A one-particle bond with moving nuclei: masses 5000, 1000 and 1 and charges 0.8, 0.8 and −1

In the 3D continuum (ħ = 1), three particles with masses 5000, 1000 and 1 and charges 0.8, 0.8 and −1 have
H = p₁²/10000 + p₂²/2000 + p₃²/2 + 0.64/r₁₂ − 0.8/r₁₃ − 0.8/r₂₃.
E is the bottom of the spectrum at zero total momentum.

Final and intermediate bounds are rounded outwards (lower ones down, upper ones up) unless uncertified, with their coefficients and those of P rounded in the safe direction. Gaps come from the printed bounds.

1. Trial states. Any state's mean energy bounds E from above. With R = r₁₂, take ψ² = Rⁿ exp(−r₁₃ − r₂₃ − (b − 1)R). Integrating out particle 3 leaves R the weight (3 + 3R + R²)Rⁿ⁺²e^(−bR), and a factor 1/r₁₃ replaces the bracket by 3 + 3R. Below, the integrals are in units of n!/bⁿ⁺¹. By parts, ψ = e^(−F) has ⟨pᵢ²⟩ = ⟨∇ᵢ²F⟩/2. With ⟨1/r₂₃⟩ = ⟨1/r₁₃⟩, that gives ⟨p₃²⟩ = ⟨1/r₁₃⟩ and ⟨p₁²⟩ = ⟨p₂²⟩ = ⟨2/r₁₃ + 2(b − 1)/R − n/R²⟩/4. The kinetic energy is T = 0.5003⟨1/r₁₃⟩ + (2(b − 1)⟨1/R⟩ − n⟨1/R²⟩)/(20000/3), and the net attraction is V = 1.6⟨1/r₁₃⟩ − 0.64⟨1/R⟩. The best dilation gives −V²/(4T). A scan up to n = 24 suggests the last of these:
n = 0, b = 1.3: the norm is 6/1.3² + 18/1.3³ + 24/1.3⁴ ≈ 20.1464, and ⟨1/r₁₃⟩ ≈ (6/1.3² + 18/1.3³)/20.1464 ≈ 0.58290 and ⟨1/R⟩ ≈ (3/1.3 + 6/1.3² + 6/1.3³)/20.1464 ≈ 0.42633.
So T ≤ 0.29167, V ≥ 0.65978 and E ≤ −0.65978²/(4·0.29167) ≤ −0.3731.
n = 8, b = 5: the norm is 270/5² + 2970/5³ + 11880/5⁴ = 53.568, and ⟨1/r₁₃⟩ ≈ (270/5² + 2970/5³)/53.568 ≈ 0.64516, ⟨1/R⟩ ≈ (27/5 + 270/5² + 990/5³)/53.568 ≈ 0.45027 and ⟨1/R²⟩ ≈ (3 + 27/5 + 90/5²)/53.568 ≈ 0.22401.
So T ≤ 0.32305, V ≥ 0.74408 and E ≤ −0.74408²/(4·0.32305) ≤ −0.4284.
n = 24, b = 12.5: the norm is 1950/12.5² + 52650/12.5³ + 491400/12.5⁴ ≈ 59.56454, and ⟨1/r₁₃⟩ ≈ (1950/12.5² + 52650/12.5³)/59.56454 ≈ 0.662085, ⟨1/R⟩ ≈ (75/12.5 + 1950/12.5² + 17550/12.5³)/59.56454 ≈ 0.461107 and ⟨1/R²⟩ ≈ (3 + 75/12.5 + 650/12.5²)/59.56454 ≈ 0.220937.
So T ≤ 0.33204, V ≥ 0.76422 and E ≤ −0.76422²/(4·0.33204) ≤ −0.4397.

2. Fixed nuclei, from below. Dropping p₁² and p₂² can only lower E (Brattsev and Epstein). With r₁ and r₂ for r₁₃ and r₂₃, in units of length 5/4, E is at least 0.64 times the least value of ε + 0.8/R, where ε is the lowest level of h = −∇²/2 − 1/r₁ − 1/r₂ with centres R apart. Put ξ = (r₁ + r₂)/R, η = (r₂ − r₁)/R, x = η² and ψ = (ξ + c)^σ·e^(−pξ)P(x), with σ = 2R/(2p) − 1. Then hψ/ψ + 2p²/R² = (GP/P − f)/(2r₁r₂), where y = 1/(ξ + c),
f = σ[2pc + σ + 1 − 2(p(c² − 1) + cσ)y + (σ − 1)(c² − 1)y²] and GP = (1 − x)(p²P − 2P′ − 4xP″) + 4xP′.
By Barta's inequality, P > 0 and GP ≥ P·max f prove that h is at least −2p²/R². P comes from the power series, and a polynomial is nonnegative on [0, 1] if its coefficients' running sums are.
R = 1.2, p = 0.997: σ = 2.4/1.994 − 1 ≈ 0.20361, and c = 0.92 gives f ≤ 0.6186 − 0.0139y + 0.0250y² ≤ 0.6186 for 0 < y ≤ 1/1.92. P = 1 + 0.187x has GP − 0.6186P = 0.001409 + 0.198192483x − 0.185879683x² ≥ 0. So R²ε ≥ −1.988018.
R = 2.3, p = 1.66: σ = 4.6/3.32 − 1 ≈ 0.38554, and c = 0.9 gives f ≤ 1.687 − 0.024y + 0.046y² ≤ 1.688 for 0 < y ≤ 1/1.9. P = 1 + 0.53x + 0.08x² has GP − 1.688P = 0.0076 + 0.030228x + 0.22494x² − 0.220448x³ ≥ 0. So R²ε ≥ −5.5112.
R = 4.7, p = 2.88: σ = 9.4/5.76 − 1 ≈ 0.63194, and c = 0.9 gives f ≤ 4.308 − 0.027y + 0.045y² ≤ 4.308 for 0 < y ≤ 1/1.9. P = 1 + 1.99x + 0.96x² + 0.21x³ has GP − 4.308P = 0.0064 + 0.058536x + 0.221088x² + 1.69452x³ − 1.741824x⁴ ≥ 0. So R²ε ≥ −16.5888.

3. Between those distances. R²ε is concave, since in units of R the operator R²h is linear in R. So it lies above its chords, and for U = ε + 0.8/R:
R ≤ 0.64: the united atom gives R²ε ≥ −2R², and U ≥ −0.75.
0.64 to 1.2: R²ε ≥ 0.517 − 2.088R, so U ≥ 0.517/R² − 1.288/R ≥ −0.803, with the minimum at R ≈ 0.803.
1.2 to 2.3: R²ε ≥ 1.855 − 3.203R, so U ≥ 1.855/R² − 2.403/R ≥ −0.779, with the minimum at R ≈ 1.54.
2.3 to 4.7: R²ε ≥ 5.105 − 4.616R, so U ≥ 5.105/R² − 3.816/R ≥ −0.714, with the minimum at R ≈ 2.68.
R ≥ 4.7: ε rises with R (Lieb and Simon), so U ≥ −16.5888/4.7² ≥ −0.751.
So E ≥ −0.64·0.803 ≥ −0.5140.

Result: −0.5140 ≤ E ≤ −0.4397. The gap is 16.9% of the trial state's total binding, 0.4397. The continuum starts with the atom of particles 1 and 3, at −(5000/5001)·0.8²/2 = −1600/5001. So the system is bound by at least 0.1197, against 0.0531 from n = 0. The exact fixed-nucleus curve, which guided each R and p, would give −0.458 as the lower bound (uncertified).

Second case. Three particles with masses 5000, 1000 and 1 and charges 0.9, 0.9 and −1 have
H = p₁²/10000 + p₂²/2000 + p₃²/2 + 0.81/r₁₂ − 0.9/r₁₃ − 0.9/r₂₃.

1. Trial states. The kinetic energy is T = 0.5003⟨1/r₁₃⟩ + (2(b − 1)⟨1/R⟩ − n⟨1/R²⟩)/(20000/3), and the net attraction is V = 1.8⟨1/r₁₃⟩ − 0.81⟨1/R⟩. The best dilation gives −V²/(4T). A scan up to n = 24 suggests the last of these:
n = 0, b = 1.2: the norm is 6/1.2² + 18/1.2³ + 24/1.2⁴ ≈ 26.1574, and ⟨1/r₁₃⟩ ≈ (6/1.2² + 18/1.2³)/26.1574 ≈ 0.55752 and ⟨1/R⟩ ≈ (3/1.2 + 6/1.2² + 6/1.2³)/26.1574 ≈ 0.38761.
So T ≤ 0.27896, V ≥ 0.68957 and E ≤ −0.68957²/(4·0.27896) ≤ −0.4261.
n = 8, b = 4.7: the norm is 270/4.7² + 2970/4.7³ + 11880/4.7⁴ ≈ 65.17496, and ⟨1/r₁₃⟩ ≈ (270/4.7² + 2970/4.7³)/65.17496 ≈ 0.626454, ⟨1/R⟩ ≈ (27/4.7 + 270/4.7² + 990/4.7³)/65.17496 ≈ 0.421985 and ⟨1/R²⟩ ≈ (3 + 27/4.7 + 90/4.7²)/65.17496 ≈ 0.196685.
So T ≤ 0.31365, V ≥ 0.78580 and E ≤ −0.78580²/(4·0.31365) ≤ −0.4921.
n = 24, b = 11.5: the norm is 1950/11.5² + 52650/11.5³ + 491400/11.5⁴ ≈ 77.4590, and ⟨1/r₁₃⟩ ≈ (1950/11.5² + 52650/11.5³)/77.4590 ≈ 0.63728, ⟨1/R⟩ ≈ (75/11.5 + 1950/11.5² + 17550/11.5³)/77.4590 ≈ 0.42353 and ⟨1/R²⟩ ≈ (3 + 75/11.5 + 650/11.5²)/77.4590 ≈ 0.18638.
So T ≤ 0.31950, V ≥ 0.80404 and E ≤ −0.80404²/(4·0.31950) ≤ −0.5058.

2. Fixed nuclei, from below. With r₁ and r₂ for r₁₃ and r₂₃, in units of length 10/9, E is at least 0.81 times the least value of ε + 0.9/R, where ε is the lowest level of h = −∇²/2 − 1/r₁ − 1/r₂ with centres R apart.
R = 1.2, p = 0.997: σ = 2.4/1.994 − 1 ≈ 0.20361, and c = 0.92 gives f ≤ 0.6186 − 0.0139y + 0.0250y² ≤ 0.6186 for 0 < y ≤ 1/1.92. P = 1 + 0.187x has GP − 0.6186P = 0.001409 + 0.198192483x − 0.185879683x² ≥ 0. So R²ε ≥ −1.988018.
R = 2.9, p = 1.99: σ = 5.8/3.98 − 1 ≈ 0.45729, and c = 0.9 gives f ≤ 2.305 − 0.030y + 0.048y² ≤ 2.305 for 0 < y ≤ 1/1.9. P = 1 + 0.82x + 0.19x² has GP − 2.305P = 0.0151 + 0.037082x + 0.867187x² − 0.752419x³ ≥ 0. So R²ε ≥ −7.9202.
R = 6.5, p = 3.75: σ = 13/7.5 − 1 ≈ 0.73333, and c = 0.9 gives f ≤ 6.222 + 0.077y + 0.038y² ≤ 6.274 for 0 < y ≤ 1/1.9. P = 1 + 3.89x + 3.29x² + 1.22x³ + 0.26x⁴ has GP − 6.274P = 0.0085 + 0.094765x + 0.12104x² − 0.083655x³ + 3.58876x⁴ − 3.65625x⁵ ≥ 0. So R²ε ≥ −28.125.

3. Between those distances. R²ε is concave, since in units of R the operator R²h is linear in R. So it lies above its chords, and for U = ε + 0.9/R:
R ≤ 0.68: the united atom gives R²ε ≥ −2R², and U ≥ −0.677.
0.68 to 1.2: R²ε ≥ 0.465 − 2.045R, so U ≥ 0.465/R² − 1.145/R ≥ −0.705, with the minimum at R ≈ 0.812.
1.2 to 2.9: R²ε ≥ 2.199 − 3.490R, so U ≥ 2.199/R² − 2.59/R ≥ −0.763, with the minimum at R ≈ 1.70.
2.9 to 6.5: R²ε ≥ 8.357 − 5.613R, so U ≥ 8.357/R² − 4.713/R ≥ −0.665, with the minimum at R ≈ 3.55.
R ≥ 6.5: ε rises with R (Lieb and Simon), so U ≥ −28.125/6.5² ≥ −0.666.
So E ≥ −0.81·0.763 ≥ −0.6181.

Result: −0.6181 ≤ E ≤ −0.5058. The gap is 22.2% of the trial state's total binding, 0.5058. The continuum starts with the atom of particles 1 and 3, at −(5000/5001)·0.9²/2 = −675/1667. So the system is bound by at least 0.1008, against 0.0211 from n = 0. The exact fixed-nucleus curve would give −0.531 as the lower bound (uncertified).